Which occupied and virtual blocks of T1 and T2 matter: three empty orbitals and two lone pairs of the molecule CC=BF with its C2–B bond stretched to 3.35 Å

The molecule C₂H₄BF (SMILES CC=BF, with its heavy atoms numbered from the left), with its C2–B bond stretched from 1.38 to 3.35 Å. Its heavy atoms lie in the xy plane. We keep 4 electrons in 5 localized RHF/cc-pVDZ orbitals, and freeze the other 26. Filled in the mean field: 1 = s(B), 2 = pz(C2). Empty: 3 = p(B), 4 = pz(B), 5 = p(C2).

H = Σ h_pq E_pq + ½ Σ (pq|rs)(E_pq E_rs − δ_qr E_ps), where E_pq = a_p†a_q + b_p†b_q, and a and b annihilate up and down electrons. Our bounds are for this finite model, defined by these rounded integrals, with h_pq = h_qp, (pq|rs) = (qp|rs) = (rs|pq) and all others zero. All energies are in millihartree.
h11 = −1288, h22 = −1176, h33 = −965, h44 = −965, h55 = −1227, h13 = −3, h15 = 20, h24 = 4, h35 = 2
(11|11) = 494, (11|22) = 178, (11|33) = 441, (11|44) = 440, (11|55) = 206, (22|22) = 534, (22|33) = 151, (22|44) = 152, (22|55) = 517, (33|33) = 479, (33|44) = 432, (33|55) = 170, (44|44) = 478, (44|55) = 171, (55|55) = 639
(12|12) = 1, (13|13) = 81, (14|14) = 81, (15|15) = 9, (24|24) = 1, (25|25) = 31, (34|34) = 23, (35|35) = 1, (45|45) = 1
(11|15) = 37, (11|24) = 10, (22|13) = 1, (22|15) = −30, (22|24) = −20, (33|15) = 34, (33|24) = 9, (44|15) = 34, (44|24) = 11, (55|13) = 1, (55|15) = −38, (55|24) = −18
(12|14) = 4, (12|25) = −3, (12|45) = 1, (13|35) = 10, (14|25) = −2, (14|45) = 10, (15|24) = 3, (23|34) = 1, (25|45) = −2

We want the energy E of the lowest singlet to within 0.07, using only some blocks of the three-index conditions. A block takes each factor from one class of the mean field's orbitals: occupied (o), {1,2}; virtual (v), {3,4,5}. The variational 2-RDM (two-electron reduced density matrix) lower bound, or bootstrap, is a semidefinite program. Its unknowns are the one- and two-body moments (expectation values), and it minimizes ⟨H⟩ under conditions that the true state meets. The moments that it finds, the minimizer, need not be those of any state. They can be taken real, and averaged over spin rotations and the changes of orbitals' signs that leave H unchanged. We start with the sum rules ⟨N⟩ = 4, ⟨E_pq N⟩ = 4⟨E_pq⟩ and ⟨S²⟩ = 0, and with ⟨O†O⟩ ≥ 0 for every O that removes two electrons (the P condition), adds two (Q) or moves one (G). At each step we try further conditions, shortlist them, and from that list keep the cheapest that meets the target, or else the cheapest that gains at least half as much as the best. A new block can be a matrix of its own, or share one with other blocks, which adds the entries between them. If it joins the last matrix that we kept, we count only the rise in cost.

For orbital 1, say, α1 = a1†a1, β1 = b1†b1, α1′ = 1 − α1, n1 = E11, m1 = 2 − n1, S1 is its spin, and z1 and d1 project on zero and double occupation. A configuration lists the number of electrons in each orbital. The upper bound comes from a trial state, here the lowest singlet eigenvector, at −3222.481. Its main configurations, with their weights rounded down, are 22000 88.2%, 20002 7.5%, 02200 1.7%, 02020 1.7%, 11011 0.25%, 00022 0.17%. Numbers are computed in floating point unless they are called proved. Proved bounds are rounded outwards. Unproved energies and gains can be off by 1 in their last digit, as we round them so that they add up. Working uses the printed numbers, an expectation value given without working uses the unrounded moments, and a 0 may be a small number rounded.

Step 1. P, Q and G give −3224.894, which leaves a gap of 2.413. We show a few of the moments, rounded, in units of 10⁻⁴. We mostly pick ones that differ a lot from the trial state's, or that a test below depends on.
moment | meaning | trial state | minimizer
m2 | holes in pz(C2) | 1609 | 1827
m1m2 | holes in s(B) times holes in pz(C2) | 166 | 1568
m1n5 | holes in s(B) times electrons in p(C2) | 165 | 1440
m2n3 | holes in pz(C2) times electrons in p(B) | 72 | 918
E51 | an electron from s(B) to p(C2) | 55 | −186
E31² | a pair from s(B) to p(B) | −2734 | −2955
E51² | a pair from s(B) to p(C2) | −81 | −745
Against the trial state, the minimizer changes the terms of H that move no electrons by +2.98. Among the others, it saves most on moving a pair from s(B) to p(B) (−1.79), then an electron from s(B) to p(C2) (−1.71), then a pair from s(B) to pz(B) (−1.41).
With K = n3 + n4 + n5 electrons excited, ⟨K(K − 1)⟩/⟨K⟩ would be 1 for double excitations alone. It is 1.11 in the trial state and 2.07 in the minimizer, whose excitations come in larger bunches.

To find the numbered tests, we scan thousands of simple three-index inequalities at the minimizer, and pick a few that it breaks, favouring short ones with a large estimated gain.

Erdahl's T2 condition is ⟨O†O + OO†⟩ ≥ 0 for any sum O of products of a creator followed by two annihilators. The three-body terms cancel.
(1) This tests the amplitude for moving a pair from pz(C2) to p(C2) with the T2 operators u = b1†a2b2, v = b1†a5b5 and w = α5a1, writing (u,v) for ⟨u†v + vu†⟩.
(u,u) = ⟨β1′α2β2 + β1α2′β2′⟩ = ⟨½ m1 + z2 − ½ m1m2⟩ = ½(903) + 806 − ½(1568) = 473.5
(v,v) = ⟨β1′α5β5 + β1α5′β5′⟩ = ⟨1 − ½ m1 − n5 + d5 + ½ m1n5⟩ = 10000 − ½(903) − 1679 + 811 + ½(1440) = 9400.5
(w,w) = ⟨α1α5 + α1′α5⟩ = ⟨½ n5⟩ = ½(1679) = 839.5
(u,v) = ⟨a5†b5†b2a2⟩ = ⟨½ E52²⟩ = ½(−5347) = −2673.5
(u,w) = 0
(v,w) = ⟨a5†b5†b1a1⟩ = ⟨½ E51²⟩ = ½(−745) = −372.5
For O = 6u + 2v + w, (O,O) = 36(473.5) + 4(9400.5) + 839.5 + 24(−2673.5) + 12(0) + 4(−372.5) = −10166.5, which is impossible. The trial state gives 11534.

T1 is like T2, but for products of three annihilators.
(2) This tests the amplitude for moving a pair from pz(C2) to p(C2) with the T1 operators u = a1a5b5 and v = a1a2b2.
(u,u) = ⟨α1α5β5 + α1′α5′β5′⟩ = ⟨½ m1 + d5 − ½ m1n5⟩ = ½(903) + 811 − ½(1440) = 542.5
(v,v) = ⟨α1α2β2 + α1′α2′β2′⟩ = ⟨1 − ½ m1 − m2 + z2 + ½ m1m2⟩ = 10000 − ½(903) − 1827 + 806 + ½(1568) = 9311.5
(u,v) = ⟨a5†b5†b2a2⟩ = ⟨½ E52²⟩ = ½(−5347) = −2673.5
For O = 3u + v, (O,O) = 9(542.5) + 9311.5 + 6(−2673.5) = −1847, which is impossible. The trial state gives 2709.

A condition's cost is its number of Lagrange multipliers: one for an equation or inequality, and r(r + 1)/2 for each spin block with r rows, which makes 1000 for P, Q and G. Its least eigenvalue is that of its matrix at the current minimizer, in the moments' units, with a row for each distinct product of operators. Its gain is the rise in the bound when we add it and solve again.
condition | cost | least eigenvalue | gain
T1 on ooo | 3 | 9311 | 0.000
T1 on oov | 84 | −46 | 0.104
T1 on ovv | 192 | −48 | 0.481
T1 on vvv | 37 | 8983 | 0.000
T2 on o†oo | 39 | −13 | 0.034
T2 on o†ov | 378 | −77 | 0.353
T2 on o†vv | 192 | 8952 | 0.000
T2 on v†oo | 84 | 9044 | 0.000
T2 on v†ov | 837 | −35 | 0.461
T2 on v†vv | 423 | −19 | 0.035
We keep T1 on ovv, and the gap falls to 1.932.

Step 2.
moment | meaning | trial state | minimizer
m1m2 | holes in s(B) times holes in pz(C2) | 166 | 1459
m1n5 | holes in s(B) times electrons in p(C2) | 165 | 1426
m2n3 | holes in pz(C2) times electrons in p(B) | 72 | 844
n3n5 | electrons in p(B) times electrons in p(C2) | 70 | 815
E51 | an electron from s(B) to p(C2) | 55 | −188
⟨K(K − 1)⟩/⟨K⟩ is 2.06, against 1.11 in the trial state.

(3) This tests the amplitude for moving a pair from pz(C2) to p(C2) with the T1 operators u = a2b2a3 and v = a3a5b5.
(u,u) = ⟨α2β2α3 + α2′β2′α3′⟩ = ⟨½ n3 + z2 − ½ m2n3⟩ = ½(474) + 804 − ½(844) = 619
(v,v) = ⟨α3α5β5 + α3′α5′β5′⟩ = ⟨1 − ½ n3 − n5 + d5 + ½ n3n5⟩ = 10000 − ½(474) − 1669 + 819 + ½(815) = 9320.5
(u,v) = ⟨a5†b5†b2a2⟩ = ⟨½ E52²⟩ = ½(−5402) = −2701
For O = 3u + v, (O,O) = 9(619) + 9320.5 + 6(−2701) = −1314.5, which is impossible. The trial state gives 1436.

(4) This tests the amplitude for moving a pair from pz(C2) to p(C2) with the T2 operators u = a5†a2a3, v = b2†a3b5 and w = b3†a2b5.
(u,u) = ⟨α2α3α5′ + α2′α3′α5⟩ = ⟨½ n3 − ¼ m2n3 + ¼ m2n5 − ¼ n3n5 + ⅓ S2·S3 − ⅓ S2·S5 − ⅓ S3·S5⟩ = 638
(v,v) = ⟨β2′α3β5 + β2α3′β5′⟩ = ⟨1 − ½ m2 − ½ n3 − ½ n5 + ¼ m2n3 + ¼ m2n5 + ¼ n3n5 + ⅓ S2·S3 − ⅓ S2·S5 − ⅓ S3·S5⟩ = 9302
(w,w) = ⟨α2β3′β5 + α2′β3β5′⟩ = ⟨½ n5 + ¼ m2n3 − ¼ m2n5 − ¼ n3n5 + ⅓ S2·S3 − ⅓ S2·S5 − ⅓ S3·S5⟩ = 6
(u,v) = ⟨−a5†b5†b2a2⟩ = ⟨−½ E52²⟩ = 2701
(u,w) = ⟨a5†b5†b3a3⟩ = ⟨½ E53²⟩ = 51
(v,w) = ⟨−a3†b3†b2a2⟩ = ⟨−½ E32²⟩ = −19
For O = 3u − v − w, (O,O) = 9(638) + 9302 + 6 − 6(2701) − 6(51) + 2(−19) = −1500, which is impossible. The trial state gives 1453.

From here on we list a block on its own only if its least eigenvalue is negative, and among the six lowest for single blocks. We try only a few shared matrices: up to five that add a block to the last matrix that we kept and, from step 3, up to two that pair new blocks of the other type, T1 or T2. Where there are more to choose from, we compare their least eigenvalues, and favour low ones. We solve with 12 conditions, and list 6.
condition | cost | least eigenvalue | gain
T1 on oov | 84 | −37 | 0.070
T2 on o†ov | 378 | −37 | 0.091
T2 on v†ov | 837 | −16 | 0.142
T1 on ovv and ooo in one matrix | 39 | −219 | 0.458
T1 on ovv and oov in one matrix | 318 | −50 | 0.561
T1 on ovv and vvv in one matrix | 187 | −2.1 | 0.011
We keep T1 on ovv and ooo in one matrix, and the gap falls to 1.474.

Step 3.
moment | meaning | trial state | minimizer
m1m2 | holes in s(B) times holes in pz(C2) | 166 | 840
m1n5 | holes in s(B) times electrons in p(C2) | 165 | 809
E21² | a pair from s(B) to pz(C2) | 19 | 238
E31² | a pair from s(B) to p(B) | −2734 | −2881
E51n5 | an electron from s(B) to p(C2), times electrons in p(C2) | −14 | 69
⟨K(K − 1)⟩/⟨K⟩ is 1.60, against 1.11 in the trial state.

(5) This tests the amplitude for moving an electron from s(B) to p(C2) with the T2 operators u = b5†a2a5, v = b1†a2a5 and w = b4†a1a5.
(u,u) = ⟨α2α5β5′ + α2′α5′β5⟩ = ⟨½ n5 − d5 + ⅔ S2·S5⟩ = 15
(v,v) = ⟨β1′α2α5 + β1α2′α5′⟩ = ⟨½ m2 − ¼ m1m2 + ¼ m1n5 − ¼ m2n5 + ⅓ S1·S2 + ⅓ S1·S5 + ⅓ S2·S5⟩ = 19
(w,w) = ⟨α1β4′α5 + α1′β4α5′⟩ = ⟨½ n5 + ¼ m1n4 − ¼ m1n5 − ¼ n4n5 + ⅓ S1·S4 + ⅓ S1·S5 + ⅓ S4·S5⟩ = 723
(u,v) = ⟨b5†b1α2′ − b5†b1α5⟩ = ⟨−½ E51n5 + ⅓ E51m2 − ⅙ E52E21⟩ = −42
(u,w) = ⟨−a1†b5†b4a2⟩ = ⟨−⅓ E12E54 − ⅙ E52E14⟩ = 135
(v,w) = ⟨−a2†b4†b1a1⟩ = ⟨−½ E21E41⟩ = −16
For O = 6u + 4v − w, (O,O) = 36(15) + 16(19) + 723 + 48(−42) − 12(135) − 8(−16) = −1941, which is impossible. The trial state gives 160.

(6) This tests the amplitude for moving a pair from s(B) to pz(C2) with the T1 operators u = a2b2a5 and v = a1b1a5.
(u,u) = ⟨α2β2α5 + α2′β2′α5′⟩ = ⟨½ n5 + z2 − ½ m2n5⟩ = ½(1600) + 779 − ½(3188) = −15, which is already impossible
(v,v) = ⟨α1β1α5 + α1′β1′α5′⟩ = ⟨½ n5 + z1 − ½ m1n5⟩ = ½(1600) + 428 − ½(809) = 823.5
(u,v) = ⟨a2†b2†b1a1⟩ = ⟨½ E21²⟩ = ½(238) = 119
For O = 9u − v, (O,O) = 81(−15) + 823.5 − 18(119) = −2533.5, which is impossible. The trial state gives 1060.

We solve with 12 conditions, and list 7.
condition | cost | least eigenvalue | gain
T1 on oov | 84 | −34 | 0.104
T2 on o†ov | 378 | −29 | 0.044
T2 on v†ov | 837 | −23 | 0.129
T1 on ovv, ooo and oov in one matrix | 342 | −49 | 0.543
T1 on ovv, ooo and vvv in one matrix | 203 | −1.6 | 0.016
T2 on o†vv and v†ov in one matrix | 1785 | −55 | 0.402
T2 on o†ov and v†ov in one matrix | 2295 | −49 | 0.545
The last addition has raised the gain of T1 on oov from 0.070 to 0.104. We keep T1 on ovv, ooo and oov in one matrix, and the gap falls to 0.931.

Step 4.
moment | meaning | trial state | minimizer
m1m2 | holes in s(B) times holes in pz(C2) | 166 | 826
m1n5 | holes in s(B) times electrons in p(C2) | 165 | 759
S2·S4 | spin correlation of pz(C2) and pz(B) | −18 | −57
E31² | a pair from s(B) to p(B) | −2734 | −2833
E43² | a pair from p(B) to pz(B) | 392 | 420
Against the trial state, the minimizer changes the terms of H that move no electrons by +1.46. Among the others, it saves most on moving a pair from s(B) to p(B) (−0.80), then an electron from s(B) to p(C2) (−0.75), then a pair from s(B) to pz(B) (−0.62).
⟨K(K − 1)⟩/⟨K⟩ is 1.58, against 1.11 in the trial state.

(7) This tests the amplitude for moving a pair from p(B) to pz(B) with the T2 operators u = b3†a2a4 and v = b4†a2a3.
(u,u) = ⟨α2β3′α4 + α2′β3α4′⟩ = ⟨½ n4 + ¼ m2n3 − ¼ m2n4 − ¼ n3n4 + ⅓ S2·S3 + ⅓ S2·S4 + ⅓ S3·S4⟩ = ½(480) + ¼(429) − ¼(451) − ¼(32) + ⅓(−15) + ⅓(−57) + ⅓(7) ≈ 205
(v,v) = ⟨α2α3β4′ + α2′α3′β4⟩ = ⟨½ n3 − ¼ m2n3 + ¼ m2n4 − ¼ n3n4 + ⅓ S2·S3 + ⅓ S2·S4 + ⅓ S3·S4⟩ = ½(446) − ¼(429) + ¼(451) − ¼(32) + ⅓(−15) + ⅓(−57) + ⅓(7) ≈ 199
(u,v) = ⟨−a4†b4†b3a3⟩ = ⟨−½ E43²⟩ = −½(420) = −210
For O = u + v, (O,O) = 205 + 199 + 2(−210) = −16, which is impossible. The trial state gives 1.1.

We solve with 10 conditions, and list 6.
condition | cost | least eigenvalue | gain
T2 on o†ov | 378 | −1.7 | 0.002
T2 on v†ov | 837 | −11 | 0.041
T2 on v†vv | 423 | −1.9 | 0.001
T1 on ovv, ooo, oov and vvv in one matrix | 302 | −19 | 0.215
T2 on o†vv and v†ov in one matrix | 1785 | −24 | 0.180
T2 on o†ov and v†ov in one matrix | 2295 | −14 | 0.062
The last addition has cut the gain of T2 on o†ov from 0.044 to 0.002. We keep T1 on ovv, ooo, oov and vvv in one matrix, and the gap falls to 0.716.

Step 5.
moment | meaning | trial state | minimizer
m1m2 | holes in s(B) times holes in pz(C2) | 166 | 832
m1n5 | holes in s(B) times electrons in p(C2) | 165 | 777
m2n5 | holes in pz(C2) times electrons in p(C2) | 3187 | 3301
n4n5 | electrons in pz(B) times electrons in p(C2) | 96 | 343
E51 | an electron from s(B) to p(C2) | 55 | −10
⟨K(K − 1)⟩/⟨K⟩ is 1.58, against 1.11 in the trial state.

(8) This tests a diagonal element of T2 on pz(C2), pz(B) and p(C2), with u = b4†a2a5.
(u,u) = ⟨α2β4′α5 + α2′β4α5′⟩ = ⟨½ n5 + ¼ m2n4 − ¼ m2n5 − ¼ n4n5 + ⅓ S2·S4 + ⅓ S2·S5 + ⅓ S4·S5⟩ = ½(1658) + ¼(379) − ¼(3301) − ¼(343) + ⅓(−71) + ⅓(0) + ⅓(2) = −10.25, which is impossible. The trial state gives 0.9.

We solve with 8 conditions, and list 4.
condition | cost | least eigenvalue | gain
T2 on o†ov | 378 | −2.0 | 0.002
T2 on v†ov | 837 | −13 | 0.100
T2 on o†vv and v†ov in one matrix | 1785 | −36 | 0.187
T2 on v†oo and v†vv in one matrix | 858 | −24 | 0.016
The last addition has raised the gain of T2 on v†ov from 0.041 to 0.100. We keep T2 on v†ov, and the gap falls to 0.616.

Step 6.
moment | meaning | trial state | minimizer
m1m2 | holes in s(B) times holes in pz(C2) | 166 | 835
m1n5 | holes in s(B) times electrons in p(C2) | 165 | 795
S1·S5 | spin correlation of s(B) and p(C2) | −19 | −51
E51 | an electron from s(B) to p(C2) | 55 | 2
E51n3 | an electron from s(B) to p(C2), times electrons in p(B) | −13 | −72
⟨K(K − 1)⟩/⟨K⟩ is 1.59, against 1.11 in the trial state.

(9) This tests the amplitude for moving an electron from s(B) to p(C2) with the T2 operators u = b1†a1a5, v = b3†a1a3 and w = b3†a3a5.
(u,u) = ⟨α1β1′α5 + α1′β1α5′⟩ = ⟨½ m1 − z1 + ⅔ S1·S5⟩ = ½(850) − 393 + ⅔(−51) = −2, which is already impossible
(v,v) = ⟨α1α3β3′ + α1′α3′β3⟩ = ⟨½ n3 − d3 + ⅔ S1·S3⟩ = ½(451) − 204 + ⅔(5) ≈ 24.8
(w,w) = ⟨α3β3′α5 + α3′β3α5′⟩ = ⟨½ n3 − d3 + ⅔ S3·S5⟩ = ½(451) − 204 + ⅔(−12) = 13.5
(u,v) = ⟨−a5†b3†b1a3⟩ = ⟨−⅙ E51n3 − ⅓ E31E53⟩ = −⅙(−72) − ⅓(14) ≈ 7.3
(u,w) = ⟨−a1†b3†b1a3⟩ = ⟨⅔ S1·S3⟩ = ⅔(5) ≈ 3.3
(v,w) = ⟨−a5†a1α3 + a5†a1β3⟩ = ⟨⅙ E51n3 + ⅓ E31E53⟩ = ⅙(−72) + ⅓(14) ≈ −7.3
For O = 3u − v − w, (O,O) = 9(−2) + 24.8 + 13.5 − 6(7.3) − 6(3.3) + 2(−7.3) ≈ −58, which is impossible. The trial state gives 9.9.

We solve with 10 conditions, and list 6.
condition | cost | least eigenvalue | gain
T2 on o†ov | 378 | −2.5 | 0.002
T2 on v†ov and o†oo in one matrix | 363 | −0.39 | 0.000
T2 on v†ov and o†ov in one matrix | 1458 | −8.2 | 0.028
T2 on v†ov and o†vv in one matrix | 948 | −22 | 0.087
T2 on v†ov and v†oo in one matrix | 570 | −0.30 | 0.003
T2 on v†ov and v†vv in one matrix | 1557 | −0.65 | 0.003
We keep T2 on v†ov and o†vv in one matrix, and the gap falls to 0.529.

Step 7.
moment | meaning | trial state | minimizer
m1m2 | holes in s(B) times holes in pz(C2) | 166 | 766
m1n5 | holes in s(B) times electrons in p(C2) | 165 | 722
S1·S5 | spin correlation of s(B) and p(C2) | −19 | −57
E51 | an electron from s(B) to p(C2) | 55 | 8
E51m1 | an electron from s(B) to p(C2), times holes in s(B) | −14 | −47
Against the trial state, the minimizer changes the terms of H that move no electrons by +0.96. Among the others, it saves most on moving an electron from s(B) to p(C2) (−0.91).
⟨K(K − 1)⟩/⟨K⟩ is 1.52, against 1.11 in the trial state.

(10) This tests the amplitude for moving an electron from s(B) to p(C2) with the T2 operators u = b1†a1a5 and v = b5†a1a5.
(u,u) = ⟨α1β1′α5 + α1′β1α5′⟩ = ⟨½ m1 − z1 + ⅔ S1·S5⟩ = ½(844) − 388 + ⅔(−57) = −4, which is already impossible
(v,v) = ⟨α1α5β5′ + α1′α5′β5⟩ = ⟨½ n5 − d5 + ⅔ S1·S5⟩ = ½(1683) − 796 + ⅔(−57) = 7.5
(u,v) = ⟨b5†b1α1′ − b5†b1α5⟩ = ⟨−½ E51n5 + ½ E51m1⟩ = −½(−23) + ½(−47) = −12
For O = 2u + v, (O,O) = 4(−4) + 7.5 + 4(−12) = −56.5, which is impossible. The trial state gives 5.2.

We solve with 8 conditions, and list 5.
condition | cost | least eigenvalue | gain
T2 on o†ov | 378 | −3.8 | 0.011
T2 on v†ov, o†vv and o†oo in one matrix | 519 | −70 | 0.356
T2 on v†ov, o†vv and o†ov in one matrix | 1962 | −13 | 0.077
T2 on v†ov, o†vv and v†oo in one matrix | 804 | −1.0 | 0.010
T2 on v†ov, o†vv and v†vv in one matrix | 2097 | −2.9 | 0.007
The last addition has raised the gain of T2 on o†ov from 0.002 to 0.011. We keep T2 on v†ov, o†vv and o†oo in one matrix, and the gap falls to 0.173.

We stop here, at our limit of seven steps.

T2′ extends T2 by letting each of its two squares add its own single annihilators, on any of the same orbitals, to O.
These seven additions cost 3179, and fall short of the target. Leaving out each matrix in turn would lose 0.325 and 0.543. For comparison, P, Q and G would leave 0.716 with all of T1 at a cost of 875, or 0.016 with all of T2′ at a cost of 10455.

For the conditions that we kept, the Lagrange multipliers write H as a constant plus terms with nonnegative expectation values (a sum-of-squares certificate, too long to print). Rounding them and the trial state, checking in exact arithmetic and rounding the result outwards proves −3222.654 ≤ E ≤ −3222.481.
Evaluating the certificate in the trial state shows where the remaining gap is, rounded so as to add up: 0.020 in P, 0.040 in G, 0.017 in T1 on ovv, ooo, oov and vvv in one matrix and 0.096 in T2 on v†ov, o†vv and o†oo in one matrix. The other condition has under 0.001.